A ladder of bounds on the lowest ¹Σ⁺, ³Σ⁺ and ³Π levels of BeHeH⁵⁺ (line, R = 2 bohr)

Two electrons move in the continuum around fixed nuclei: He, Be and H lie on a line in that order, with spacing R, where R = 2. In atomic units Ĥ = h₁ + h₂ + 1/r₁₂, with h = −∇²/2 − 2/r_He − 4/r_Be − 1/r_H. Energies omit the nuclear repulsion, 4/2 + 8/2 + 2/4 = 6.5. The point group is C∞v, of whose rotations about the z axis only multiples of 45° are used to sort the states. In each of the sectors ¹Σ⁺ (totally symmetric), ³Σ⁺ and ³Π (transforming like x), the levels are E₀ ≤ E₁ ≤ …, with each multiplet counted once. Enclose E₀.

Bounds are rounded outwards (lower ones and ρ down, upper ones up). Percentage gaps come from the printed numbers.

The simplest bound unites the centres. With the hydrogen-like g_A = −∇²/2 − 7/r_A, h = (2/7)g_He + (4/7)g_Be + (1/7)g_H, so dropping the repulsion and filling each g's shells gives at least −49 for singlets (1s²) and −30.625 for triplets (1s 2s). The states of h below −1.51 are counted by the eigenvalues above 1 of its Birman–Schwinger kernel. Expanding that in 1518 Sturmians, with a bound on the rest, shows that eigenvalue number 19 is at most 0.964, so there are only 18: 8×σ + 4×π + δ. Gaussian orbitals |i⟩ approximate those, and 6×σ + 3×π + δ more allow for correlation. Bounds on their residuals prove h ≥ Σ eᵢ|i⟩⟨i| − 1.51(1 − P), where P projects on all 32. These are the main ones used below, with their radius about the centre of charge, their mean inverse distance from each kind of centre (which shows where they sit) and their e:

orbital | √⟨r²⟩ | ⟨1/r_He⟩ | ⟨1/r_Be⟩ | ⟨1/r_H⟩ | e
1σ | 0.516 | 0.50 | 4.00 | 0.50 | −9.508
2σ | 1.63 | 1.77 | 0.66 | 0.28 | −4.407
3σ | 1.67 | 0.40 | 0.97 | 0.86 | −3.472
1π | 1.30 | 0.49 | 1.04 | 0.45 | −3.391
4σ | 1.5 | 1.03 | 0.99 | 0.35 | −3.165
5σ | 2.3 | 0.37 | 0.63 | 1.01 | −2.356
2π | 2.1 | 0.64 | 0.56 | 0.36 | −2.304
3π | 2.7 | 0.34 | 0.55 | 0.44 | −1.899
4π | 2.8 | 0.44 | 0.42 | 0.38 | −1.563

¹Σ⁺ has 14·15/2 (σ⊗σ) + 7·8/2 (π⊗π) + 2·3/2 (δ⊗δ) = 136 configurations. ³Σ⁺ has 14·13/2 (σ⊗σ) + 7·6/2 (π⊗π) + 2·1/2 (δ⊗δ) = 113 configurations. ³Π has 14·7 (σ⊗π) + 7·2 (π⊗δ) = 112 configurations. Without repulsion a configuration has its bare energy, the sum of its e. A state with an electron outside P is only known to lie above −9.508 − 1.51 = −11.018, a ceiling on every bound from these orbitals. Bazley's projection restores part of the repulsion: by Cauchy–Schwarz, 1/r₁₂ is at least the operator that is (Q r₁₂ Q)⁻¹ on a set Q of configurations and 0 elsewhere, so that replacement lowers every level.

Alone in Q, a configuration is lifted by 1/⟨r₁₂⟩, which is less than its true ⟨1/r₁₂⟩, while the others stay at their bare energies. The lowest few are:

sector | configuration | bare | ⟨r₁₂⟩ | bare + 1/⟨r₁₂⟩ | ⟨1/r₁₂⟩
¹Σ⁺ | (1σ)² | −9.508 − 9.508 = −19.016 | 0.5468 | −17.19 | 2.50
¹Σ⁺ | 1σ 2σ | −9.508 − 4.407 = −13.915 | 1.818 | −13.36 | 0.662
¹Σ⁺ | 1σ 3σ | −9.508 − 3.472 = −12.980 | 1.411 | −12.27 | 0.968
¹Σ⁺ | 1σ 4σ | −9.508 − 3.165 = −12.673 | 1.563 | −12.03 | 0.950
³Σ⁺ | 1σ 2σ | −9.508 − 4.407 = −13.915 | 1.835 | −13.37 | 0.618
³Σ⁺ | 1σ 3σ | −9.508 − 3.472 = −12.980 | 1.459 | −12.29 | 0.827
³Σ⁺ | 1σ 4σ | −9.508 − 3.165 = −12.673 | 1.599 | −12.05 | 0.780
³Σ⁺ | 1σ 5σ | −9.508 − 2.356 = −11.864 | 2.096 | −11.39 | 0.590
³Π | 1σ 1π | −9.508 − 3.391 = −12.899 | 1.288 | −12.12 | 0.935
³Π | 1σ 2π | −9.508 − 2.304 = −11.812 | 2.114 | −11.34 | 0.552
³Π | 1σ 3π | −9.508 − 1.899 = −11.407 | 2.481 | −11.00 | 0.519
³Π | 1σ 4π | −9.508 − 1.563 = −11.071 | 2.739 | −10.71 | 0.415

With Q made of all configurations of the lowest orbitals (19 s in all), each sector's first two levels are bounded as follows:

orbitals | size of Q in ¹Σ⁺ | E₀ ≥ | E₁ ≥ | size of Q in ³Σ⁺ | E₀ ≥ | E₁ ≥ | size of Q in ³Π | E₀ ≥ | E₁ ≥
1 | 1 | −17.188 | −13.915 | 0 | −13.915 | −12.980 | 0 | −12.899 | −11.812
2 | 3 | −17.181 | −13.361 | 1 | −13.370 | −12.980 | 0 | −12.899 | −11.812
3 | 6 | −17.163 | −13.358 | 3 | −13.367 | −12.673 | 0 | −12.899 | −11.812
5 | 7 | −17.159 | −13.357 | 3 | −13.367 | −12.673 | 3 | −12.120 | −11.812
7 | 16 | −17.121 | −13.333 | 10 | −13.347 | −12.275 | 5 | −12.117 | −11.812
12 | 25 | −17.111 | −13.329 | 16 | −13.343 | −12.264 | 14 | −12.111 | −11.407
18 | 47 | −17.099 | −13.328 | 34 | −13.343 | −12.255 | 36 | −12.088 | −11.325
26 | 79 | −17.072 | −13.319 | 61 | −13.335 | −12.246 | 72 | −12.062 | −11.298
32 | 136 | −16.876 | −13.312 | 113 | −13.330 | −12.221 | 112 | −12.041 | −11.294

For a normalized ψ of K symmetrized correlated Gaussians, λ = ⟨Ĥ⟩ is an upper bound and r = (Ĥ − λ)ψ is the residual. If λ < ρ ≤ E₁, then (Ĥ − E₀)(Ĥ − ρ) ≥ 0, which gives Temple's E₀ ≥ λ − ‖r‖²/(ρ − λ). Even with half its kinetic energy, h is certified to stay above −19.7. So with T the electrons' kinetic energy and any s > 0, Ĥ + c ≥ (T + s)/2 for c = 39.4 + s/2. Dividing the product by Ĥ + c discounts the residual's short wavelengths, and gives the weighted bound E₀ ≥ λ − μ(ρ + c)/(ρ − λ) for a certified μ ≥ 2⟨r|(T + s)⁻¹|r⟩. Both norms are rounded up far enough to cover the rounding of λ.

¹Σ⁺ has ρ = −13.312, s = 10 and c = 44.4:

K | λ | ‖r‖² | μ | Temple's bound | weighted bound | seconds
2 | −16.320 | 119 | 0.710 | −55.9 | −23.658 | 0.1
4 | −16.568 | 83.2 | 0.199 | −42.2 | −18.469 | 0.2
8 | −16.648 | 39.5 | 0.0240 | −28.5 | −16.872 | 0.4
16 | −16.6570 | 17.7 | 0.00356 | −21.95 | −16.6901 | 0.9
32 | −16.65852 | 6.10 | 0.000350 | −18.49 | −16.66178 | 2.0
64 | −16.658668 | 2.22 | 2.84×10⁻⁵ | −17.323 | −16.658932 | 5.4
128 | −16.6586786 | 1.25 | 2.04×10⁻⁶ | −17.033 | −16.6586976 | 16

In the last row ρ − λ = 3.3466786, so the weighted bound subtracts 2.04×10⁻⁶·31.088/3.3466786 ≤ 0.0000190.

³Σ⁺ has ρ = −12.221, s = 10 and c = 44.4:

K | λ | ‖r‖² | μ | Temple's bound | weighted bound | seconds
4 | −13.164 | 56.5 | 0.243 | −73.1 | −21.457 | 0.3
8 | −13.276 | 35.8 | 0.0588 | −47.3 | −15.070 | 0.5
16 | −13.308 | 22.0 | 0.0165 | −33.6 | −13.797 | 1.0
32 | −13.3161 | 9.50 | 0.00222 | −22.00 | −13.3814 | 2.2
64 | −13.31708 | 3.32 | 0.000226 | −16.35 | −13.32372 | 5.5
128 | −13.317172 | 1.53 | 2.01×10⁻⁵ | −14.72 | −13.317763 | 15
256 | −13.3171791 | 0.868 | 2.95×10⁻⁶ | −14.110 | −13.3172657 | 54

In the last row ρ − λ = 1.0961791, so the weighted bound subtracts 2.95×10⁻⁶·32.179/1.0961791 ≤ 0.0000866.

³Π has ρ = −11.294, s = 10 and c = 44.4 (its Gaussians also reach ³Φ, which Bazley's bound puts above −11.018):

K | λ | ‖r‖² | μ | Temple's bound | weighted bound | seconds
4 | −11.926 | 51.8 | 0.152 | −93.9 | −19.889 | 0.3
8 | −11.996 | 26.6 | 0.0360 | −49.9 | −13.694 | 0.7
16 | −12.018 | 14.6 | 0.00801 | −32.2 | −12.385 | 1.6
32 | −12.0222 | 8.63 | 0.00152 | −23.9 | −12.0914 | 3.2
64 | −12.02286 | 2.65 | 0.000188 | −15.66 | −12.03140 | 8.0
128 | −12.02293 | 1.72 | 3.75×10⁻⁵ | −14.39 | −12.02464 | 25
256 | −12.022943 | 1.43 | 1.63×10⁻⁵ | −13.99 | −12.023684 | 82

In the last row ρ − λ = 0.728943, so the weighted bound subtracts 1.63×10⁻⁵·33.106/0.728943 ≤ 0.000741.

Here are the lower bounds together. In brackets is each one's gap to the best upper bound, relative to the ionization energy (the ion's ground energy, from a separate trial function, less this level's upper bound: −9.501 + 16.658 = 7.157 for ¹Σ⁺, −9.501 + 13.317 = 3.816 for ³Σ⁺, −9.501 + 12.022 = 2.521 for ³Π).

method | ¹Σ⁺ | ³Σ⁺ | ³Π
united centres | −49 (452%) | −30.625 (454%) | −30.625 (738%)
bare | −19.016 (33%) | −13.915 (16%) | −12.899 (35%)
Bazley, one configuration | −17.188 (7.4%) | −13.370 (1.4%) | −12.123 (4.0%)
Bazley, 32 orbitals | −16.876 (3.0%) | −13.330 (0.34%) | −12.041 (0.72%)
Temple | −17.033 (5.2%) | −14.110 (21%) | −13.99 (78%)
weighted | −16.6586976 (0.00027%) | −13.3172657 (0.0023%) | −12.023684 (0.029%)
E₀ ∈ | [−16.6586976, −16.6586786] | [−13.3172657, −13.3171791] | [−12.023684, −12.022943]

³Σ⁺ − ¹Σ⁺ is in [3.3414129, 3.3415185], and the first row whose bound on ³Σ⁺ proves that order is "bare". ³Π − ¹Σ⁺ is in [4.6349946, 4.6357546], and the first row whose bound on ³Π proves that order is "bare". Adding 6.5 for the centres puts ¹Σ⁺ above −10.159, at least 3.438 above separated ground-state Be²⁺ + He²⁺ + H⁺ (at most −(4 − 5/16)² ≤ −13.597, by a screened 1s² trial function). Adding 6.5 for the centres puts ³Σ⁺ above −6.818, at least 3.182 above separated ground-state Be³⁺ + He⁺ + H⁺ (−8 − 2 = −10). The lowest triplet is ³Σ⁺, as the same methods give ³Π ≥ −12.023684 and at least −11.018 in every other sector. The last trial functions have these means, which are not bounds (Σ runs over the electrons, and equivalent centres are averaged):

state | kinetic energy | r₁₂ | 1/r₁₂ | Σ1/r_He | Σ1/r_Be | Σ1/r_H
¹Σ⁺ | 13.642 | 0.620 | 2.189 | 1.005 | 7.371 | 0.997
³Σ⁺ | 10.049 | 1.96 | 0.562 | 2.415 | 4.583 | 0.768
³Π | 9.441 | 1.51 | 0.799 | 0.998 | 4.837 | 0.919